5 fermions (4 up, 1 down) with Coulomb and linear forces in 2D

In the 2D continuum (ħ = 1), 5 fermions (4 up, 1 down) have H = Σ pᵢ²/2 + Σ (−1/rᵢⱼ + rᵢⱼ), with 10 pairs. Bound the lowest energy E at zero total momentum.

Final and intermediate bounds are rounded outwards (lower ones down, upper ones up), with their coefficients rounded in the safe direction. Gaps come from the printed numbers.

1. Hall and Post's identity. At zero total momentum Σ pᵢ² = Σ (pᵢ − pⱼ)²/5, so H is 2/5 of a sum over pairs of h = −∇² − 5/(2r) + 5r/2. Total spin at least 3/2 makes at least 3·5·3/8 + 15/8 = 15/2 of the 10 pairs triplets on average, and those are odd in r. Odd levels lie higher, so that least number is the worst case.

2. A Coulomb envelope. Positive powers of r are convex in 1/r, so they lie above their tangents, and −∇² − g/r ≥ −g²/(2ℓ + 1)² at angular momentum ℓ.
Touching at r = 0.2, h ≥ −∇² + 1 − 2.6/r ≥ 1 − 2.6²/1 = −5.76 for even pairs.
Touching at r = 0.9, h ≥ −∇² + 4.5 − 4.525/r ≥ 4.5 − 4.525²/9 ≥ 2.224 for odd pairs.
So E ≥ (−5.76) + 3·2.224 ≥ 0.91.

3. Local energies. If φu > 0 and Q = r(h − ε)(φu)/φ ≥ 0, then h ≥ ε at that angular momentum, by Barta's inequality. The polynomial u is the series solution of Q = 0, cut off and rounded down.
Even pairs are lowest at ℓ = 0.
ε = −5.40, φ = exp(−3.2r): Q = −ru″ − (1 − 6.4r)u′ + (0.7 − 4.84r + 2.5r²)u.
Then u = 1 + 0.7r gives Q ≥ 0.13r − 0.888r² + 1.75r³ ≥ 0, as 0.888² ≤ 4·0.13·1.75.
ε = −5.321, φ = exp(−3.7r): Q = −ru″ − (1 − 7.4r)u′ + (1.2 − 8.369r + 2.5r²)u.
Then u = 1 + 1.2r + 0.487r² gives Q ≥ 0.003r + 0.2492r² − 1.076r³ + 1.217r⁴ ≥ 0, as 1.076² ≤ 4·0.2492·1.217.
Odd pairs are lowest at ℓ = 1.
ε = 2.4, φ = r·exp(−2.1r): Q = −ru″ − (3 − 4.2r)u′ + (3.8 − 6.81r + 2.5r²)u.
Then u = 1 + 1.2r gives Q ≥ 0.2 + 2.79r − 5.68r² + 3r³ ≥ 0, as 5.68² ≤ 4·2.79·3.
ε = 2.71, φ = r·exp(−2.6r): Q = −ru″ − (3 − 5.2r)u′ + (5.3 − 9.47r + 2.5r²)u.
Then u = 1 + 1.766r + 1.134r² gives Q ≥ 0.002 + 0.001r + 3.5797r² − 6.3240r³ + 2.835r⁴ ≥ 0, as 6.3240² ≤ 4·3.5797·2.835.
ε = 2.80, φ = r·exp(−3r): Q = −ru″ − (3 − 6r)u′ + (6.5 − 11.8r + 2.5r²)u.
Then u = 1 + 2.166r + 1.909r² + 0.8171r³ gives Q ≥ 0.002 + 0.003r + 0.0012r² + 2.9077r³ − 4.8693r⁴ + 2.0427r⁵ ≥ 0, as 4.8693² ≤ 4·2.9077·2.0427.
The first polynomials give E ≥ (−5.40) + 3·2.4 = 1.8, and the last E ≥ (−5.321) + 3·2.80 ≥ 3.07.

4. A trial state. Fill the unit oscillator's orbitals, labelled by right and left circular quanta: (0,0) (1,0) (0,1) (1,1) for spin up; (0,0) for spin down. The pair distribution follows from the form factors ⟨a|e^(ik·r)|b⟩, quoted without e^(−x/2), where x = k²/2. Each mode contributes the Laguerre polynomial Lₙ(y) on the diagonal, and the squared modulus (m!/n!)y^(n−m)[Lₘ^(n−m)(y)]² between m < n quanta, with y = x/2. The squared form factors between different orbitals are x/2 for (0,0)(1,0), (0,0)(0,1); x²/4 for (0,0)(1,1), (1,0)(0,1); x/2 − x²/2 + x³/8 for (1,0)(1,1), (0,1)(1,1).
The diagonal form factors sum to 5 − 2x + x²/4, whose square is 25 − 20x + 13x²/2 − x³ + x⁴/16.
Exchange removes the sum of all squared moduli, 4 + x² + x⁴/16 (spin up) and 1 (spin down).
Halving the rest, Σ⟨e^(ik·rᵢⱼ)⟩ = (10 − 10x + 11x²/4 − x³/2)e^(−x). By Fourier transformation, xʲe^(−x) adds to ⟨rˢ⟩ the Gaussian's value times (−s/2)(1 − s/2)…(j − 1 − s/2).
In Σ⟨1/rᵢⱼ⟩ the powers of x count as 1, 1/2, 3/4, 15/8 times √(π/2), which gives (10 − 5 + 33/16 − 15/16)·√(π/2) ≥ 7.6765.
In Σ⟨rᵢⱼ⟩ the powers of x count as 1, −1/2, −1/4, −3/8 times √(π/2), which gives (10 + 5 − 11/16 + 3/16)·√(π/2) ≤ 18.174.
No particle can lose a quantum, so the centre of mass is in its ground state, and the relative motion has the oscillator energy 4 + 4 = 8, half of it kinetic.

5. The upper bound. Stretching that state by t gives ⟨H⟩ ≤ 4/t² − 7.6765/t + 18.174t. At t = 0.58, E ≤ 9.20.

Result: 3.07 ≤ E ≤ 9.20. Relative to the trial state's kinetic energy, 4/0.58² ≈ 11.9, the gaps are 69.7% (Coulomb envelope), 62.2% (first polynomial) and 51.5% (last polynomial). The pair's numerical solution, which guided each ε, would give 3.34 (uncertified).

Second case. 5 fermions (4 up, 1 down) have H = Σ pᵢ²/2 + Σ (−1/rᵢⱼ + 2rᵢⱼ), with 10 pairs.

1. Hall and Post's identity. At zero total momentum Σ pᵢ² = Σ (pᵢ − pⱼ)²/5, so H is 2/5 of a sum over pairs of h = −∇² − 5/(2r) + 5r. Total spin at least 3/2 makes at least 3·5·3/8 + 15/8 = 15/2 of the 10 pairs triplets on average, and those are odd in r.

2. A Coulomb envelope.
Touching at r = 0.2, h ≥ −∇² + 2 − 2.7/r ≥ 2 − 2.7²/1 = −5.29 for even pairs.
Touching at r = 0.8, h ≥ −∇² + 8 − 5.7/r ≥ 8 − 5.7²/9 = 4.39 for odd pairs.
So E ≥ (−5.29) + 3·4.39 = 7.88.

3. Local energies.
Even pairs are lowest at ℓ = 0.
ε = −4.62, φ = exp(−3.5r): Q = −ru″ − (1 − 7r)u′ + (1 − 7.63r + 5r²)u.
Then u = 1 + r gives Q ≥ 0.37r − 2.63r² + 5r³ ≥ 0, as 2.63² ≤ 4·0.37·5.
ε = −4.47, φ = exp(−4.2r): Q = −ru″ − (1 − 8.4r)u′ + (1.7 − 13.17r + 5r²)u.
Then u = 1 + 1.7r + r² gives Q ≥ 1.11r² − 4.67r³ + 5r⁴ ≥ 0, as 4.67² ≤ 4·1.11·5.
Odd pairs are lowest at ℓ = 1.
ε = 4.8, φ = r·exp(−2.4r): Q = −ru″ − (3 − 4.8r)u′ + (4.7 − 10.56r + 5r²)u.
Then u = 1 + 1.56r gives Q ≥ 0.02 + 4.26r − 11.48r² + 7.8r³ ≥ 0, as 11.48² ≤ 4·4.26·7.8.
ε = 5.0, φ = r·exp(−3.3r): Q = −ru″ − (3 − 6.6r)u′ + (7.4 − 15.89r + 5r²)u.
Then u = 1 + 2.4r + 2.2r² gives Q ≥ 0.2 + 0.11r + 12.1r² − 23.0r³ + 11r⁴ ≥ 0, as 23.0² ≤ 4·12.1·11.
ε = 5.29, φ = r·exp(−3.7r): Q = −ru″ − (3 − 7.4r)u′ + (8.6 − 18.98r + 5r²)u.
Then u = 1 + 2.866r + 3.359r² + 1.946r³ gives Q ≥ 0.002 + 0.004r + 0.01392r² + 10.512r³ − 20.141r⁴ + 9.73r⁵ ≥ 0, as 20.141² ≤ 4·10.512·9.73.
The first polynomials give E ≥ (−4.62) + 3·4.8 = 9.78, and the last E ≥ (−4.47) + 3·5.29 = 11.4.

4. A trial state. As in the last case.

5. The upper bound. Stretching that state by t gives ⟨H⟩ ≤ 4/t² − 7.6765/t + 36.348t. At t = 0.49, E ≤ 18.81.

Result: 11.4 ≤ E ≤ 18.81. Relative to the trial state's kinetic energy, 4/0.49² ≈ 16.7, the gaps are 65.4% (Coulomb envelope), 54.1% (first polynomial) and 44.4% (last polynomial). The pair's numerical solution would give 11.91 (uncertified).